A one-dimensional cluster A₂B₂ with contact forces

The real line holds two bosons A of mass 4 and two bosons B of mass 9. H = Σpᵢ²/2mᵢ + Σgᵢⱼδ(xᵢ − xⱼ) over six pairs (ħ = 1), where g(AA) = 2, g(AB) = −3 and g(BB) = 1. Is A₂B₂ stable, and where is the bottom E of its spectrum?

Decimal bounds, including those on the margin of stability, are rounded outwards (lower ones down, upper ones up). Percentages come from the printed bounds.

A pair of reduced mass μ has the cusp exp(−κ|x|), with κ = −μg: κ(AA) = −2 × 2 = −4, κ(AB) = 3 × 36/13 = 108/13 and κ(BB) = −1 × 9/2 = −9/2. So AB is bound at −½ × 108/13 × 3 = −162/13.

Hall–Post: the internal kinetic energy is the sum of the pairs' relative ones with weights (mᵢ + mⱼ)/26, and each weight divides that pair's energy. Dropping the AA and BB repulsion leaves E ≥ −4 × (162/13)/(1/2) = −1296/13 ≥ −99.6924.

Barta: E is at least the least Hψ/ψ of any positive ψ. The product ψ of the six cusps cancels every δ, and decays in each gap at the rate a = Σκ of the pairs spanning it. With vᵢ = −∂ᵢ ln ψ/mᵢ, the four orderings up to reflection have
ordering | a | v | Hψ/ψ = −Σ½mv² | probability
AABB | 164/13, 432/13, 315/26 | −41/13, −67/13, 61/26, 35/26 | −3362/169 − 8978/169 − 33489/1352 − 11025/1352 = −5509/52 | 0.1088
ABAB | 164/13, 211/26, 315/26 | −41/13, 1/2, −1, 35/26 | −3362/169 − 9/8 − 2 − 11025/1352 = −1621/52 | 0.4454
ABBA | 164/13, 211/26, 164/13 | −41/13, 1/2, −1/2, 41/13 | −3362/169 − 9/8 − 9/8 − 3362/169 = −28417/676 | 0.2139
BAAB | 315/26, 211/26, 315/26 | −35/26, 1, −1, 35/26 | −11025/1352 − 2 − 2 − 11025/1352 = −13729/676 | 0.2319
The least value, in AABB, proves E ≥ −5509/52 ≥ −105.9424. The probabilities go as 1/Πa, halved for ABBA and BAAB with no separate mirror image, and averaging with their unrounded values gives E ≤ −39.1106.

The v need not be a gradient. Squaring ∂ᵢ + mᵢvᵢ proves E ≥ −max Σ½mv² whenever the separation speeds of two neighbours, before and after their exchange, add up to at least −2g: −4 for AA, 6 for AB and −2 for BB. The optimum rounds to this, with v reversed and negated in mirror images.
ordering | v | Σ½mv²
AABB | −1.66, −3.66, 1.68, 0.68 | 47.084
ABAB | −3.45, −0.64, 0.02, 2.17 | 46.83905
ABBA | −3.35, 0.5, −0.5, 3.35 | 47.14
BAAB | −2.19, 1, −1, 2.19 | 47.1649
In ABAB, for instance, AB has 2.81 + 3.19 = 6 with BAAB, BA has 0.66 + 5.34 = 6 with AABB and AB has 2.15 + 3.85 = 6 with ABBA. Hence E ≥ −47.1649.

For an upper bound, let the rate in a gap depend freely on the two groups that it separates: a = 12.8 for A–AB₂, 15.5 for B–A₂B, 28.9 for A₂–B₂ and 13.2 for AB–AB.
ordering | probability, rounded to sum to 1 | v | Σ½mv² | contacts Σga
AABB | 0.1846 | −3.2, −4.025, 67/45, 31/18 | 76.20 | 25.6 − 86.7 + 15.5 = −45.6
ABAB | 0.4040 | −3.2, −2/45, −0.575, 31/18 | 34.50 | −38.4 − 39.6 − 46.5 = −124.5
ABBA | 0.2446 | −3.2, −2/45, 2/45, 3.2 | 40.98 | −38.4 + 13.2 − 38.4 = −63.6
BAAB | 0.1668 | −31/18, 0.575, −0.575, 31/18 | 28.02 | −46.5 + 26.4 − 46.5 = −66.6
The unrounded entries give E ≤ −42.6857, and sums of 3, 8 and 24 such functions, with identical particles told apart and then symmetrized, give −43.2249, −43.8019 and −43.9874 (1.3 s).

Against E ≤ −43.9874, relative gaps are 127% for Hall–Post, 141% for Barta and 6.9% for the unrounded v, whose bound is −47.0255 (10 ms). Dropping the AA repulsion lowers that to −57.424. Dropping the BB repulsion lowers that to −52.611. Uncertified, the optimum's multipliers (and the trial state) give probability 0.333 (0.406) to ABAB, 0.243 (0.232) to ABBA and 0.307 (0.223) to AABB, the trial state's three likeliest orderings, while ⟨δ⟩ is 3.87 (4.41) for AA, 8.82 (8.54) for AB and 4.04 (5.70) for BB.

The same bound on the fragments gives thresholds of at least −25.9170 for A + AB₂, −324/13 for AB + AB, at least −20.1074 for B + A₂B and 0 for A₂ + B₂. So A₂B₂ is stable, by at least 18.0704, or about 41% of |E|.